An electron and a repulsive charge in a disc with a magnetic field, a flux line and a Neumann wall: local-energy bounds

In effective atomic units, H = ½(−i∇ + A)² + 1/r acts in the 2D continuum region r < 2, with ∂ψ/∂r = 0 at r = 2. The vector potential A_φ = r + 0.25/r describes a uniform field B = 2 and a line of 0.25 flux quanta at the centre. States go as e^(imφ). The wave function is regular at r = 0. Bound E, the lowest level with m = 1, from both sides. Levels are counted within that sector.

Bounds, including intermediate ones, are rounded outwards (lower ones down, upper ones up). Gaps and shortfalls come from the printed numbers.

Here ½(m/r + A_φ)² = 0.78125/r² + 1.25 + ½r², so the kinetic energy has angular momentum 5/4. Since 1/r + 1.25 + ½r² ≥ 2.75, and the lowest level without it is at least 0.5805, E ≥ 3.330.

Put r = 2x and write the radial function as r^(5/4) f(x). On 0 < x < 1,
  Hf = [−2x f″ − 7f′ + (8 + 20x + 32x³)f]/(16x).
The boundary condition is f′(1) = −(5/4)f(1). If f > 0 inside, E lies between the extremes of the local energy e = Hf/f (Barta). For e to stay finite, f needs f′(0) = (8/7)f(0) (the cusp).

For f = a₀ + a₁x + a₂x² that means 8a₀ − 7a₁ = 0 and 5a₀ + 9a₁ + 13a₂ = 0, so f = 91 + 104x − 107x². Then e = (2289 + 612x + 386x² + 1664x³ − 1712x⁴)/(728 + 832x − 856x²), which is least near x = 0.27 and greatest at x = 1, so 2.81 ≤ E ≤ 3239/704.

Degree 5 allows:
  f = 7 + 8x − 12x² − 14x³ + 22x⁴ − 7x⁵,
  f′ = 8 − 24x − 42x² + 88x³ − 35x⁴,
  f″ = −24 − 84x + 264x² − 140x³,
  16x·Hf = 420x + 526x² − 1272x³ + 677x⁴ − 588x⁶ + 704x⁷ − 224x⁸,
  e = (420 + 526x − 1272x² + 677x³ − 588x⁵ + 704x⁶ − 224x⁷)/(112 + 128x − 192x² − 224x³ + 352x⁴ − 112x⁵).
Expand both polynomials in x^j(1 − x)^(7 − j):
j | numerator | denominator | ratio
0 | 420 | 112 | 3.750
1 | 3466 | 912 | 3.800
2 | 10704 | 2928 | 3.656
3 | 16907 | 4656 | 3.631
4 | 15208 | 4016 | 3.787
5 | 7464 | 1952 | 3.824
6 | 1972 | 528 | 3.735
7 | 243 | 64 | 3.797
The denominators are positive, so f has no other zero and e is a weighted mean of the ratios. Rows 3 and 5 prove 3.631 ≤ E ≤ 3.824. Subdivision sharpens that to 3.702 ≤ E ≤ 3.797, with e least near x = 0.37.

The next level in the sector is Δ ≈ 3.38 higher. Polynomials fitted to flatten e about a numerical solution's energy, checked exactly, give:
degree | lower | upper | gap/Δ | seconds
4 | 3.53 | 3.94 | 0.12 | 0.007
6 | 3.746 | 3.777 | 0.0092 | 0.01
8 | 3.7612 | 3.7624 | 3.6e-4 | 0.02
10 | 3.761790 | 3.761827 | 1.1e-5 | 0.02
13 | 3.76180849 | 3.76180867 | 5.3e-8 | 0.03

At E ≈ 3.762 the eigenfunction's series begins 1 + 1.14x − 1.72x² − 1.81x³ + 1.67x⁴ + 1.64x⁵, and f/7 begins 1 + 1.14x − 1.71x² − 2x³ + 3.14x⁴ − x⁵. The printed f of degree 5 has ⟨r⟩ ≈ 1.510, against 1.505 for the eigenfunction (both uncertified). Its bounds are 0.028 Δ apart, while its mean energy is only 4.8e-5 Δ above E (from unrounded values). The comparison bound falls short of the best upper bound by 0.13 Δ (potential's minimum).

Local-energy bounds on the same level as the outer wall moves:
outer wall's r | lower | upper
1.4 | 4.0357 | 4.0358
1.8 | 3.7484 | 3.7485
2 | 3.7618 | 3.7619
2.6 | 4.0481 | 4.0482
Enlarging the cavity from 1.8 to 2 raises the level, which couldn't happen with ψ = 0 on that wall.